A ladder of bounds on the lowest ¹Σg⁺, ³Σu⁺ and ¹Σu⁺ levels of two electrons on three charges 3/4 (line, R = 4 bohr)

Two electrons move in the continuum around fixed point charges: X(1), X(2) and X(3) lie on a line in that order, with spacing R, where R = 4. In atomic units Ĥ = h₁ + h₂ + 1/r₁₂, with h = −∇²/2 − (3/4)/r_X(1) − (3/4)/r_X(2) − (3/4)/r_X(3). Energies omit the Coulomb energy among the centres, 2·(9/16)/4 + (9/16)/8 = 0.3515625. The point group is D∞h, of whose rotations about the z axis only multiples of 45° are used to sort the states. In each of the sectors ¹Σg⁺ (totally symmetric), ³Σu⁺ (transforming like z) and ¹Σu⁺, the levels are E₀ ≤ E₁ ≤ …, with each multiplet counted once. Enclose E₀.

Bounds are rounded outwards (lower ones and ρ down, upper ones up). Percentage gaps come from the printed numbers.

The simplest bound unites the centres. With the hydrogen-like g_A = −∇²/2 − 2.25/r_A, h = (1/3)g_X(1) + (1/3)g_X(2) + (1/3)g_X(3), so dropping the repulsion and filling each g's shells gives at least −5.0625 for singlets (1s²) and −3.1640625 for triplets (1s 2s). The states of h below −0.116 are counted by the eigenvalues above 1 of its Birman–Schwinger kernel. Expanding that in 1518 Sturmians, with a bound on the rest, shows that eigenvalue number 32 is at most 0.979, so there are only 31: 6×σg + 5×σu + 4×πu + 2×πg + 2×δg + δu + φu. Gaussian orbitals |i⟩ approximate those, and πg + πu + σg + σu more allow for correlation. Bounds on their residuals prove h ≥ Σ eᵢ|i⟩⟨i| − 0.116(1 − P), where P projects on all 37. These are the main ones used below, with their radius about the centre of charge, their mean inverse distance from each kind of centre (which shows where they sit) and their e:

orbital | √⟨r²⟩ | ⟨1/r_X(1)⟩ | ⟨1/r_X(2)⟩ | e
1σg | 2.61 | 0.30 | 0.67 | −0.6735
1σu | 4.20 | 0.45 | 0.27 | −0.5634
2σg | 4.21 | 0.43 | 0.42 | −0.4888
2σu | 6.9 | 0.21 | 0.22 | −0.2441
3σu | 6.7 | 0.23 | 0.19 | −0.2111

¹Σg⁺ has 7·8/2 (σg⊗σg) + 6·7/2 (σu⊗σu) + 5·6/2 (πu⊗πu) + 3·4/2 (πg⊗πg) + 2·3/2 (δg⊗δg) + 1·2/2 (δu⊗δu) + 1·2/2 (φu⊗φu) = 75 configurations. ³Σu⁺ has 7·6 (σg⊗σu) + 5·3 (πu⊗πg) + 2·1 (δg⊗δu) = 59 configurations. ¹Σu⁺ has 7·6 (σg⊗σu) + 5·3 (πu⊗πg) + 2·1 (δg⊗δu) = 59 configurations. Without repulsion a configuration has its bare energy, the sum of its e. A state with an electron outside P is only known to lie above −0.6735 − 0.116 = −0.7895, a ceiling on every bound from these orbitals. Bazley's projection restores part of the repulsion: by Cauchy–Schwarz, 1/r₁₂ is at least the operator that is (Q r₁₂ Q)⁻¹ on a set Q of configurations and 0 elsewhere, so that replacement lowers every level.

Alone in Q, a configuration is lifted by 1/⟨r₁₂⟩, which is less than its true ⟨1/r₁₂⟩, while the others stay at their bare energies. The lowest few are:

sector | configuration | bare | ⟨r₁₂⟩ | bare + 1/⟨r₁₂⟩ | ⟨1/r₁₂⟩
¹Σg⁺ | (1σg)² | −0.6735 − 0.6735 = −1.3470 | 3.304 | −1.04 | 0.416
¹Σg⁺ | 1σg 2σg | −0.6735 − 0.4888 = −1.1623 | 4.238 | −0.93 | 0.383
¹Σg⁺ | (1σu)² | −0.5634 − 0.5634 = −1.1268 | 5.170 | −0.93 | 0.320
¹Σg⁺ | (2σg)² | −0.4888 − 0.4888 = −0.9776 | 5.180 | −0.78 | 0.311
³Σu⁺ | 1σg 1σu | −0.6735 − 0.5634 = −1.2369 | 5.381 | −1.05 | 0.214
³Σu⁺ | 1σu 2σg | −0.5634 − 0.4888 = −1.0522 | 7.035 | −0.91 | 0.174
³Σu⁺ | 1σg 2σu | −0.6735 − 0.2441 = −0.9176 | 6.802 | −0.77 | 0.186
³Σu⁺ | 1σg 3σu | −0.6735 − 0.2111 = −0.8846 | 6.681 | −0.73 | 0.181
¹Σu⁺ | 1σg 1σu | −0.6735 − 0.5634 = −1.2369 | 3.720 | −0.97 | 0.348
¹Σu⁺ | 1σu 2σg | −0.5634 − 0.4888 = −1.0522 | 3.345 | −0.75 | 0.435
¹Σu⁺ | 1σg 2σu | −0.6735 − 0.2441 = −0.9176 | 6.689 | −0.77 | 0.225
¹Σu⁺ | 1σg 3σu | −0.6735 − 0.2111 = −0.8846 | 6.649 | −0.73 | 0.196

With Q made of all configurations of the lowest orbitals (27 s in all), each sector's first two levels are bounded as follows:

orbitals | size of Q in ¹Σg⁺ | E₀ ≥ | E₁ ≥ | size of Q in ³Σu⁺ | E₀ ≥ | E₁ ≥ | size of Q in ¹Σu⁺ | E₀ ≥ | E₁ ≥
1 | 1 | −1.1623 | −1.1268 | 0 | −1.2369 | −1.0522 | 0 | −1.2369 | −1.0522
2 | 2 | −1.1623 | −1.0519 | 1 | −1.0522 | −1.0511 | 1 | −1.0522 | −0.9682
3 | 4 | −1.0685 | −0.9523 | 2 | −1.0512 | −0.9176 | 2 | −0.9736 | −0.9176
5 | 5 | −1.0676 | −0.9523 | 2 | −1.0512 | −0.9176 | 2 | −0.9736 | −0.9176
8 | 9 | −1.0667 | −0.9321 | 4 | −1.0508 | −0.9176 | 4 | −0.9721 | −0.9176
12 | 15 | −1.0667 | −0.9290 | 10 | −1.0494 | −0.8810 | 10 | −0.9692 | −0.8125
18 | 29 | −1.0662 | −0.9284 | 18 | −1.0493 | −0.8803 | 18 | −0.9690 | −0.8125
31 | 54 | −1.0660 | −0.9274 | 40 | −1.0489 | −0.8791 | 40 | −0.9680 | ceiling
35 | 62 | −1.0652 | −0.9260 | 47 | −1.0487 | −0.8789 | 47 | −0.9668 | ceiling
37 | 75 | −1.0649 | −0.9245 | 59 | −1.0484 | −0.8774 | 59 | −0.9660 | ceiling

For a normalized ψ of K symmetrized correlated Gaussians, λ = ⟨Ĥ⟩ is an upper bound and r = (Ĥ − λ)ψ is the residual. If λ < ρ ≤ E₁, then (Ĥ − E₀)(Ĥ − ρ) ≥ 0, which gives Temple's E₀ ≥ λ − ‖r‖²/(ρ − λ). Even with half its kinetic energy, h is certified to stay above −1.01. So with T the electrons' kinetic energy and any s > 0, Ĥ + c ≥ (T + s)/2 for c = 2.02 + s/2. Dividing the product by Ĥ + c discounts the residual's short wavelengths, and gives the weighted bound E₀ ≥ λ − μ(ρ + c)/(ρ − λ) for a certified μ ≥ 2⟨r|(T + s)⁻¹|r⟩. Both norms are rounded up far enough to cover the rounding of λ.

¹Σg⁺ has ρ = −0.925, s = 0.5 and c = 2.27:

K | λ | ‖r‖² | μ | Temple's bound | weighted bound | seconds
4 | −1.045 | 0.144 | 0.0286 | −2.25 | −1.366 | 0.2
8 | −1.0570 | 0.113 | 0.00982 | −1.914 | −1.1571 | 0.5
16 | −1.0608 | 0.0638 | 0.00211 | −1.531 | −1.0817 | 1.1
32 | −1.06162 | 0.0285 | 0.000288 | −1.271 | −1.06446 | 2.1
64 | −1.061727 | 0.0116 | 2.85×10⁻⁵ | −1.1466 | −1.062008 | 6.3
128 | −1.0617377 | 0.00392 | 2.16×10⁻⁶ | −1.0905 | −1.0617590 | 21
256 | −1.06173848 | 0.00170 | 2.61×10⁻⁷ | −1.0742 | −1.06174105 | 78

In the last row ρ − λ = 0.13673848, so the weighted bound subtracts 2.61×10⁻⁷·1.345/0.13673848 ≤ 0.00000257.

³Σu⁺ has ρ = −0.878, s = 0.5 and c = 2.27:

K | λ | ‖r‖² | μ | Temple's bound | weighted bound | seconds
4 | −1.033 | 0.139 | 0.0221 | −1.930 | −1.232 | 0.2
8 | −1.0435 | 0.0905 | 0.00675 | −1.591 | −1.1003 | 0.5
16 | −1.04614 | 0.0541 | 0.00122 | −1.368 | −1.05625 | 1
32 | −1.04660 | 0.0245 | 0.000163 | −1.192 | −1.04795 | 2.5
64 | −1.046667 | 0.00948 | 1.40×10⁻⁵ | −1.1029 | −1.046783 | 7.3
128 | −1.04667218 | 0.00319 | 1.08×10⁻⁶ | −1.0656 | −1.04668110 | 22
256 | −1.04667252 | 0.00149 | 1.52×10⁻⁷ | −1.05551 | −1.04667378 | 82

In the last row ρ − λ = 0.16867252, so the weighted bound subtracts 1.52×10⁻⁷·1.392/0.16867252 ≤ 0.00000126.

¹Σu⁺ has ρ = −0.79, s = 0.5 and c = 2.27:

K | λ | ‖r‖² | μ | Temple's bound | weighted bound | seconds
4 | −0.945 | 0.171 | 0.0296 | −2.05 | −1.228 | 0.2
8 | −0.9564 | 0.129 | 0.00984 | −1.732 | −1.0440 | 0.5
16 | −0.9602 | 0.0626 | 0.00220 | −1.329 | −0.9794 | 1
32 | −0.96113 | 0.0312 | 0.000341 | −1.144 | −0.96408 | 2.2
64 | −0.961267 | 0.0129 | 3.88×10⁻⁵ | −1.0366 | −0.961603 | 6.6
128 | −0.9612817 | 0.00551 | 3.69×10⁻⁶ | −0.9935 | −0.9613136 | 20
256 | −0.96128286 | 0.00197 | 4.01×10⁻⁷ | −0.9728 | −0.96128633 | 78

In the last row ρ − λ = 0.17128286, so the weighted bound subtracts 4.01×10⁻⁷·1.48/0.17128286 ≤ 0.00000347.

Here are the lower bounds together. In brackets is each one's gap to the best upper bound, relative to the ionization energy (the ion's ground energy, from a separate trial function, less this level's upper bound: −0.673 + 1.061 = 0.388 for ¹Σg⁺, −0.673 + 1.046 = 0.373 for ³Σu⁺, −0.673 + 0.961 = 0.288 for ¹Σu⁺).

method | ¹Σg⁺ | ³Σu⁺ | ¹Σu⁺
united centres | −5.063 (1031%) | −3.165 (568%) | −5.063 (1424%)
bare | −1.3470 (74%) | −1.2369 (51%) | −1.2369 (96%)
Bazley, one configuration | −1.1623 (26%) | −1.0522 (1.5%) | −1.0522 (32%)
Bazley, 37 orbitals | −1.0649 (0.81%) | −1.0484 (0.46%) | −0.9660 (1.6%)
Temple | −1.0742 (3.2%) | −1.05551 (2.4%) | −0.9728 (4.0%)
weighted | −1.06174105 (0.00066%) | −1.04667378 (0.00034%) | −0.96128633 (0.0012%)
E₀ ∈ | [−1.06174105, −1.06173848] | [−1.04667378, −1.04667252] | [−0.96128633, −0.96128286]

³Σu⁺ − ¹Σg⁺ is in [0.01506470, 0.01506853], and the first row whose bound on ³Σu⁺ proves that order is "Bazley, one configuration". ¹Σu⁺ − ¹Σg⁺ is in [0.10045215, 0.10045819], and the first row whose bound on ¹Σu⁺ proves that order is "Bazley, one configuration". Adding at most 0.352 for the centres puts ¹Σg⁺ below −0.709, at least 0.146 below separated centres with one 1s electron on a charge 3/4 and one 1s electron on another charge 3/4 (−9/32 − 9/32 = −0.5625), which is not the only way to break up. Adding at most 0.352 for the centres puts ³Σu⁺ below −0.694, at least 0.131 below separated centres with one 1s electron on a charge 3/4 and one 1s electron on another charge 3/4. The lowest triplet is ³Σu⁺, as the same methods give ³Σg⁺ ≥ −0.9442, ³Πu ≥ −0.8216 and at least −0.7895 in every other sector. The last trial functions have these means, which are not bounds (Σ runs over the electrons, and equivalent centres are averaged):

state | kinetic energy | r₁₂ | 1/r₁₂ | Σ1/r_X(1) | Σ1/r_X(2)
¹Σg⁺ | 0.504 | 5.99 | 0.198 | 0.760 | 0.833
³Σu⁺ | 0.558 | 6.63 | 0.169 | 0.810 | 0.744
¹Σu⁺ | 0.600 | 4.99 | 0.231 | 0.692 | 1.006